Temple's inequality by Wick ordering in three dimensions

(a) A particle in three dimensions has H = −∇² + V with V = x⁴ − x²z²/2 + y⁴/4 + y²z²/5 + z⁴/10 + 4x² (ħ²/2m = 1). E₀ is its lowest energy. Enclose E₀ from the mean and variance of H in a Gaussian.
(b) As in (a), with V = x⁴ − x²z²/2 + y⁴/4 + y²z²/5 + z⁴/10 + 4x² + z².
(c) As in (a), with V = x⁴ − x²z²/2 + y⁴/4 + y²z²/5 + z⁴/10 + 4x² + 4z².

Bounds are rounded outwards (lower ones down, upper ones up), and energy variances are rounded up. Gaps and percentages come from the rounded numbers as printed.

(a) The ground state is unchanged by every reversal of coordinates that keeps V; let E₁ be the next such level. With V₀ = 49x²/16 + y² + 9z²/16,
  V − V₀ = (x² − y²/4 − z²/4 + 15/32)² + (3/16)(y² + z²/5 − 49/24)² + (3/100)(z² − 35/12)² + x²y²/2 − 965/768
V₀'s first such excited state is the one that grows as z² times its Gaussian, at 7/4 + 1 + 3/4 + 3/2 + 3/2 = 13/2, so E₁ ≥ 13/2 − 965/768 > 26/5 = ρ. If E₁ ≥ ρ, then (H − E₀)(H − ρ) ≥ 0, so a state of mean energy η < ρ and variance σ² gives Temple's bounds η − σ²/(ρ − η) ≤ E₀ ≤ η.

If a Gaussian φ² gives x the variance α, the Wick powers :x²: = x² − α, :x³: = x³ − 3αx and :x⁴: = x⁴ − 6αx² + 3α² are orthogonal, with ⟨(:xⁿ:)²⟩ = n!αⁿ. Mixed powers are their products. In them, the constant term of Hφ/φ is η and the rest gives σ².

Take φ = e^(−x² − y²/2 − z²/2), with variances (1/4, 1/2, 1/2). Then
  Hφ/φ = x⁴ − x²z²/2 + y⁴/4 + y²z²/5 + z⁴/10 − y² − z² + 4
    = :x⁴: − (1/2):x²z²: + (1/4):y⁴: + (1/5):y²z²: + (1/10):z⁴: + (5/4):x²: − (3/20):y²: − (29/40):z²: + 55/16
  σ² = (3/32) + (1/2)²(1/16) + (1/4)²(3/2) + (1/5)²(1/4) + (1/10)²(3/2) + (5/4)²(1/8) + (3/20)²(1/2) + (29/40)²(1/2) ≤ 0.698
with 38% of that from :z²:. So η = 55/16 and E₀ ≥ 55/16 − 0.698/(26/5 − 55/16) > 3.041.

Take φ = e^(−9x²/8 − y²/2 − 3z²/8), with variances (2/9, 1/2, 2/3). Then
  Hφ/φ = x⁴ − x²z²/2 + y⁴/4 + y²z²/5 + z⁴/10 − 17x²/16 − y² − 9z²/16 + 4
    = :x⁴: − (1/2):x²z²: + (1/4):y⁴: + (1/5):y²z²: + (1/10):z⁴: − (1/16):x²: − (7/60):y²: − (25/144):z²: + 7237/2160
  σ² = (128/2187) + (1/2)²(64/729) + (1/4)²(3/2) + (1/5)²(4/9) + (1/10)²(128/27) + (1/16)²(8/81) + (7/60)²(1/2) + (25/144)²(8/9) ≤ 0.274
with 34% of that from :y⁴:. So η = 7237/2160 and E₀ ≥ 7237/2160 − 0.274/(26/5 − 7237/2160) > 3.202.

So 3.202 ≤ E₀ ≤ 3.351, a gap of 4.5% of the zero-point energy. Numerically (uncertified) E₀ ≈ 3.3140. On the same scale the lower bounds 3.041 and 3.202 miss it by 8.2% and 3.4%, and the upper bounds 3.438 and 3.351 by 3.7% and 1.1%.

(b) With V₀ = 4x² + y² + z²,
  V − V₀ = (x² − y²/6 − z²/4)² + (2/9)(y² + 21z²/80 − 9/4)² + (71/3200)(z² − 340/213)² + x²y²/3 + z²/3 − 755/639
V₀'s first such excited state is the one that grows as y² times its Gaussian, at 2 + 1 + 1 + 2 + 2 = 8, so E₁ ≥ 8 − 755/639 > 34/5 = ρ.

Take φ = e^(−x² − y²/2 − z²/2), with variances (1/4, 1/2, 1/2). Then
  Hφ/φ = x⁴ − x²z²/2 + y⁴/4 + y²z²/5 + z⁴/10 − y² + 4
    = :x⁴: − (1/2):x²z²: + (1/4):y⁴: + (1/5):y²z²: + (1/10):z⁴: + (5/4):x²: − (3/20):y²: + (11/40):z²: + 63/16
  σ² = (3/32) + (1/2)²(1/16) + (1/4)²(3/2) + (1/5)²(1/4) + (1/10)²(3/2) + (5/4)²(1/8) + (3/20)²(1/2) + (11/40)²(1/2) ≤ 0.473
with 41% of that from :x²:. So η = 63/16 and E₀ ≥ 63/16 − 0.473/(34/5 − 63/16) > 3.772.

Take φ = e^(−7x²/6 − y²/2 − 7z²/12), with variances (3/14, 1/2, 3/7). Then
  Hφ/φ = x⁴ − x²z²/2 + y⁴/4 + y²z²/5 + z⁴/10 − 13x²/9 − y² − 13z²/36 + 9/2
    = :x⁴: − (1/2):x²z²: + (1/4):y⁴: + (1/5):y²z²: + (1/10):z⁴: − (47/126):x²: − (23/140):y²: − (1/9):z²: + 15339/3920
  σ² = (243/4802) + (1/2)²(81/2401) + (1/4)²(3/2) + (1/5)²(9/49) + (1/10)²(1944/2401) + (47/126)²(9/98) + (23/140)²(1/2) + (1/9)²(18/49) ≤ 0.2
with 47% of that from :y⁴:. So η = 15339/3920 and E₀ ≥ 15339/3920 − 0.2/(34/5 − 15339/3920) > 3.843.

So 3.843 ≤ E₀ ≤ 3.914, a gap of 1.8% of the zero-point energy. Numerically (uncertified) E₀ ≈ 3.8917. On the same scale the lower bounds 3.772 and 3.843 miss it by 3.1% and 1.3%, and the upper bounds 3.938 and 3.914 by 1.2% and 0.57%.

(c) With V₀ = 4x² + y² + 4z²,
  V − V₀ = (x² − y²/6 − z²/4)² + (2/9)(y² + 21z²/80 − 9/4)² + (71/3200)(z² − 340/213)² + x²y²/3 + z²/3 − 755/639
V₀'s first such excited state is the one that grows as y² times its Gaussian, at 2 + 1 + 2 + 2 + 2 = 9, so E₁ ≥ 9 − 755/639 > 39/5 = ρ.

Take φ = e^(−x² − y²/2 − z²), with variances (1/4, 1/2, 1/4). Then
  Hφ/φ = x⁴ − x²z²/2 + y⁴/4 + y²z²/5 + z⁴/10 − y² + 5
    = :x⁴: − (1/2):x²z²: + (1/4):y⁴: + (1/5):y²z²: + (1/10):z⁴: + (11/8):x²: − (1/5):y²: + (1/8):z²: + 391/80
  σ² = (3/32) + (1/2)²(1/64) + (1/4)²(3/2) + (1/5)²(1/16) + (1/10)²(3/32) + (11/8)²(1/8) + (1/5)²(1/2) + (1/8)²(1/8) ≤ 0.454
with 52% of that from :x²:. So η = 391/80 and E₀ ≥ 391/80 − 0.454/(39/5 − 391/80) > 4.731.

Take φ = e^(−6x²/5 − y²/2 − z²), with variances (5/24, 1/2, 1/4). Then
  Hφ/φ = x⁴ − x²z²/2 + y⁴/4 + y²z²/5 + z⁴/10 − 44x²/25 − y² + 27/5
    = :x⁴: − (1/2):x²z²: + (1/4):y⁴: + (1/5):y²z²: + (1/10):z⁴: − (127/200):x²: − (1/5):y²: + (7/48):z²: + 779/160
  σ² = (625/13824) + (1/2)²(25/2304) + (1/4)²(3/2) + (1/5)²(1/16) + (1/10)²(3/32) + (127/200)²(25/288) + (1/5)²(1/2) + (7/48)²(1/8) ≤ 0.203
with 46% of that from :y⁴:. So η = 779/160 and E₀ ≥ 779/160 − 0.203/(39/5 − 779/160) > 4.799.

So 4.799 ≤ E₀ ≤ 4.869, a gap of 1.4% of the zero-point energy. Numerically (uncertified) E₀ ≈ 4.8458. On the same scale the lower bounds 4.731 and 4.799 miss it by 2.4% and 0.97%, and the upper bounds 4.888 and 4.869 by 0.87% and 0.48%.